Gap of a frustration-free condensate with 3 modes

N bosons with annihilators a, b, c have the Hamiltonian H/N, where H = B₁†B₁ + B₂†B₂ + B₃†B₃ + B₄†B₄ + B₅†B₅ + B₆†B₆ and
B₁ = a² − b²
B₂ = a² − 2bc
B₃ = ac − bc
B₄ = ac − 2c²
B₅ = b² − 2bc
B₆ = b² − 4c²
Bound the least nonzero level Δ as N → ∞.

All bounds are rounded outwards (lower ones down, upper ones up). The percentage width comes from the printed bounds.

H is a sum of positive terms hᵢⱼ, one for each pair of particles. On monomials in the creation operators it acts by differentiation, and is an integer matrix. Two particles: H = [[4,0,−2,−2,0], [0,2,0,−1,−4], [−2,0,6,−2,−8], [−4,−1,−4,9,0], [0,−2,−8,0,40]] on a²,ac,b²,bc,c²; and H = 0 on any other pair. So a pair term has norm at most 41.997.

Upper bounds. A condensate φ on which every B vanishes has zero energy. Move one boson to an eigenvector of the weighted sum of ∇B∇Bᵀ/|φ|². That state is an eigenstate of H/N up to an error of order 1/√N, so each nonzero eigenvalue x is at least Δ. For example, by amplitudes a:b:c,
2:2:1 has [[34,−25,−18], [−25,41,−32], [−18,−32,100]]/9, x(9x² − 175x + 769) = 0, so Δ ≤ 6.70939.

Lower bounds. H² sums products of pair terms that coincide (≥ 0), share one particle (T) or are disjoint (R ≥ 0). If T + tR ≥ κH for n particles and some fixed t, averaging over the n-subsets of N particles gives T + tR(n − 3)/(N − 3) ≥ κH(N − 2)/(n − 2). For large N the left side is at most H², so Δ ≥ κ/(n − 2). For n = 3, κ is the least generalized eigenvalue away from the zero mode. On the class of connected states on which H acts:
a³,a²b,a²c,ab²,abc,ac²,b³,b²c,bc²,c³: H = [[12,0,0,−2,−2,0,0,0,0,0], [0,4,0,0,0,0,−6,−4,0,0], [0,0,8,0,−1,−4,0,−2,−4,0], [−6,0,0,6,−2,−8,0,0,0,0], [−12,0,−2,−4,11,0,0,−2,−4,0], [0,0,−4,−8,0,44,0,0,−2,−12], [0,−2,0,0,0,0,18,−4,−8,0], [0,−4,−2,0,−1,0,−12,24,−4,−24], [0,0,−4,0,−2,−2,−24,−4,58,0], [0,0,0,0,0,−4,0,−8,0,120]], T = [[96,0,0,−16,−20,0,0,4,8,0], [0,16,8,0,2,0,−48,−44,48,96], [0,8,48,0,2,−36,120,−34,−200,48], [−48,0,0,8,4,−32,0,4,24,96], [−120,4,4,8,54,12,12,−28,−92,48], [0,0,−36,−32,6,370,48,76,−166,−1464], [0,−16,40,0,2,16,240,−76,−224,96], [12,−44,−34,4,−14,76,−228,546,−204,−2352], [24,48,−200,24,−46,−166,−672,−204,1732,12], [0,32,16,32,8,−488,96,−784,4,9624]], κ = −4.604
That proves nothing.

Lower bounds on Δ as n grows. Knabe's version uses only the n-particle gap ε and the pair term's norm, and the other columns are κ/(n − 2):
n | largest matrix | gap ε of H ≥ | Knabe (ε − 41.997)/(n − 2) | t = 0 | t = 1 | t = 100 | seconds
3 | 10 | 1.312 | none | fails (≈ −4.6) | fails (≈ −4.6) | fails (≈ −4.6) | 0.01
4 | 15 | 3.072 | none | fails (≈ −2.2) | fails (≈ −1.2) | 4.10 | 0.02
5 | 21 | 5.337 | none | fails (≈ −1.2) | 0.144 | 6.699 | 0.02
7 | 36 | 11.53 | none | fails (≈ −0.22) | 1.46 | 6.7052 | 0.03
10 | 66 | 25.04 | none | 0.333 | 2.65 | 6.7071 | 0.04
15 | 136 | 58.9 | 1.30 | 0.676 | 4.26 | 6.7081 | 0.09
25 | 351 | 160.7 | 5.161 | 0.896 | 6.662 | 6.70873 | 0.6

So 6.70873 ≤ Δ ≤ 6.70939, a width of 0.0098% of the upper bound. A worst state (uncertified) at n = 25, t = 100 has mean composition 45:44:11%, against 44:44:11% (100% in all before rounding) for the best condensate above.